A one-dimensional cluster ABCD with contact forces

The real line holds one particle A of mass 9, one particle B of mass 2, one particle C of mass 2 and one particle D of mass 9. H = Σpᵢ²/2mᵢ + Σgᵢⱼδ(xᵢ − xⱼ) over six pairs (ħ = 1), where g(AB) = −2, g(AC) = −2, g(AD) = −1, g(BC) = 1, g(BD) = −2 and g(CD) = −3. Is ABCD stable, and where is the bottom E of its spectrum?

Decimal bounds, including those on the margin of stability, are rounded outwards (lower ones down, upper ones up). Percentages come from the printed bounds.

A pair of reduced mass μ has the cusp exp(−κ|x|), with κ = −μg: κ(AB) = 2 × 18/11 = 36/11, κ(AC) = 2 × 18/11 = 36/11, κ(AD) = 1 × 9/2 = 9/2, κ(BC) = −1 × 1 = −1, κ(BD) = 2 × 18/11 = 36/11 and κ(CD) = 3 × 18/11 = 54/11. So AB is bound at −½ × 36/11 × 2 = −36/11, AC is bound at −½ × 36/11 × 2 = −36/11, AD is bound at −½ × 9/2 × 1 = −9/4, BD is bound at −½ × 36/11 × 2 = −36/11 and CD is bound at −½ × 54/11 × 3 = −81/11.

Hall–Post: the internal kinetic energy is the sum of the pairs' relative ones with weights (mᵢ + mⱼ)/22, and each weight divides that pair's energy. Dropping the BC repulsion leaves E ≥ −(36/11)/(1/2) − (36/11)/(1/2) − (9/4)/(9/11) − (36/11)/(1/2) − (81/11)/(1/2) = −1633/44 ≥ −37.1137.

Barta: E is at least the least Hψ/ψ of any positive ψ. The product ψ of the six cusps cancels every δ, and decays in each gap at the rate a = Σκ of the pairs spanning it. With vᵢ = −∂ᵢ ln ψ/mᵢ, the twelve orderings up to reflection have
ordering | a | v | Hψ/ψ = −Σ½mv² | probability
ABCD | 243/22, 221/22, 279/22 | −27/22, 1/2, −29/22, 31/22 | −8567/484 | 0.0485
ABDC | 243/22, 221/22, 79/11 | −27/22, 1/2, 7/22, 79/22 | −9863/484 | 0.0856
ACBD | 243/22, 257/22, 279/22 | −27/22, −7/22, −1/2, 31/22 | −7775/484 | 0.0417
ACDB | 243/22, 257/22, 61/11 | −27/22, −7/22, 15/22, 61/22 | −733/44 | 0.0954
ADBC | 243/22, 162/11, 79/11 | −27/22, −9/22, 83/22, 79/22 | −1525/44 | 0.0584
ADCB | 243/22, 162/11, 61/11 | −27/22, −9/22, 101/22, 61/22 | −1597/44 | 0.0756
BACD | 61/11, 221/22, 279/22 | −61/22, −1/2, −29/22, 31/22 | −9431/484 | 0.0966
BADC | 61/11, 221/22, 79/11 | −61/22, −1/2, 7/22, 79/22 | −10727/484 | 0.1706
BCAD | 61/11, 162/11, 279/22 | −61/22, −101/22, 5/22, 31/22 | −1669/44 | 0.0659
BDAC | 61/11, 257/22, 79/11 | −61/22, −15/22, 1/2, 79/22 | −11519/484 | 0.1467
CABD | 79/11, 257/22, 279/22 | −79/22, −1/2, −1/2, 31/22 | −1021/44 | 0.0641
CBAD | 79/11, 162/11, 279/22 | −79/22, −83/22, 5/22, 31/22 | −1597/44 | 0.0509
The least value, in BCAD, proves E ≥ −1669/44 ≥ −37.9319. The probabilities go as 1/Πa, and averaging with their unrounded values gives E ≤ −24.6196.

The v need not be a gradient. Squaring ∂ᵢ + mᵢvᵢ proves E ≥ −max Σ½mv² whenever the separation speeds of two neighbours, before and after their exchange, add up to at least −2g: 4 for AB, 4 for AC, 2 for AD, −2 for BC, 4 for BD and 6 for CD. The optimum rounds to this, with v reversed and negated in mirror images.
ordering | v | Σ½mv²
ABCD | −1.53, 0.5, −1.26, 1.71 | 25.5301
ABDC | −1.49, 0.12, 0.64, 3.67 | 25.31695
ACBD | −1.59, −0.21, −0.45, 1.74 | 25.24725
ACDB | −1.56, −0.82, 1.09, 2.9 | 25.38005
ADBC | −1.14, −0.23, 3.25, 2.96 | 25.41035
ADCB | −1.11, −0.22, 3.87, 2.16 | 25.40475
BACD | −2.86, −0.89, −0.77, 1.7 | 25.34195
BADC | −2.93, −0.54, 0.34, 3.87 | 25.3942
BCAD | −2.13, −3.78, 0.1, 1.21 | 25.45875
BDAC | −2.94, −0.65, 0.47, 3.73 | 25.4518
CABD | −3.4, −0.78, −0.14, 1.57 | 25.40945
CBAD | −2.88, −3.23, 0.13, 1.22 | 25.50115
In BADC, for instance, BA has 2.39 + 1.61 = 4 with ABDC, AD has 0.88 + 1.12 = 2 with BDAC and DC has 3.53 + 2.47 = 6 with BACD. Hence E ≥ −25.5301.

For an upper bound, let the rate in a gap depend freely on the two groups that it separates: a = 11.9 for A–BCD, 5.5 for B–ACD, 7.1 for C–ABD, 13.3 for D–ABC, 11.3 for AB–CD, 12.8 for AC–BD and 13.5 for AD–BC.
ordering | probability | v | Σ½mv² | contacts Σga
ABCD | 0.0417 | −119/90, 0.3, −1, 133/90 | 18.78 | −23.8 + 11.3 − 39.9 = −52.4
ABDC | 0.0781 | −119/90, 0.3, 7/15, 3.55 | 21.54 | −23.8 − 22.6 − 21.3 = −67.7
ACBD | 0.0368 | −119/90, −0.45, −0.25, 133/90 | 17.96 | −23.8 + 12.8 − 26.6 = −37.6
ACDB | 0.0891 | −119/90, −0.45, 73/90, 2.75 | 18.59 | −23.8 − 38.4 − 11 = −73.2
ADBC | 0.0654 | −119/90, −8/45, 3.2, 3.55 | 30.85 | −11.9 − 27 + 7.1 = −31.8
ADCB | 0.0844 | −119/90, −8/45, 4, 2.75 | 31.57 | −11.9 − 40.5 + 5.5 = −46.9
BACD | 0.0903 | −2.75, −29/45, −1, 133/90 | 20.26 | −11 − 22.6 − 39.9 = −73.5
BADC | 0.1691 | −2.75, −29/45, 7/15, 3.55 | 23.01 | −11 − 11.3 − 21.3 = −43.6
BCAD | 0.0756 | −2.75, −4, 1/45, 133/90 | 33.39 | 5.5 − 27 − 13.3 = −34.8
BDAC | 0.1493 | −2.75, −73/90, 19/30, 3.55 | 24.93 | −11 − 12.8 − 14.2 = −38
CABD | 0.0617 | −3.55, −19/30, −0.25, 133/90 | 24.30 | −14.2 − 25.6 − 26.6 = −66.4
CBAD | 0.0585 | −3.55, −3.2, 1/45, 133/90 | 32.67 | 7.1 − 27 − 13.3 = −33.2
The unrounded entries give E ≤ −24.9254, and sums of 3, 8 and 24 such functions give −24.9568, −25.0346 and −25.0953 (0.98 s).

Against E ≤ −25.0953, relative gaps are 48% for Hall–Post, 51% for Barta and 1.2% for the unrounded v, whose bound is −25.4089 (50 ms). Dropping the BC repulsion lowers that to −28.290. Uncertified, the optimum's multipliers (and the trial state) give probability 0.160 (0.162) to BADC, 0.147 (0.146) to BDAC and 0.102 (0.091) to ADCB, the trial state's three likeliest orderings, while ⟨δ⟩ is 4.50 (4.46) for AB, 5.25 (5.09) for AC, 7.02 (7.26) for AD, 2.54 (2.65) for BC, 4.48 (4.43) for BD and 5.95 (5.84) for CD.

The same bound on the fragments gives thresholds of at least −17.6217 for B + ACD, at least −12.2501 for C + ABD, −117/11 for AB + CD, at least −9.1212 for A + BCD, −72/11 for AC + BD, at least −5.3295 for D + ABC and −9/4 for AD + BC. So ABCD is stable, by at least 7.4736, or about 30% of |E|.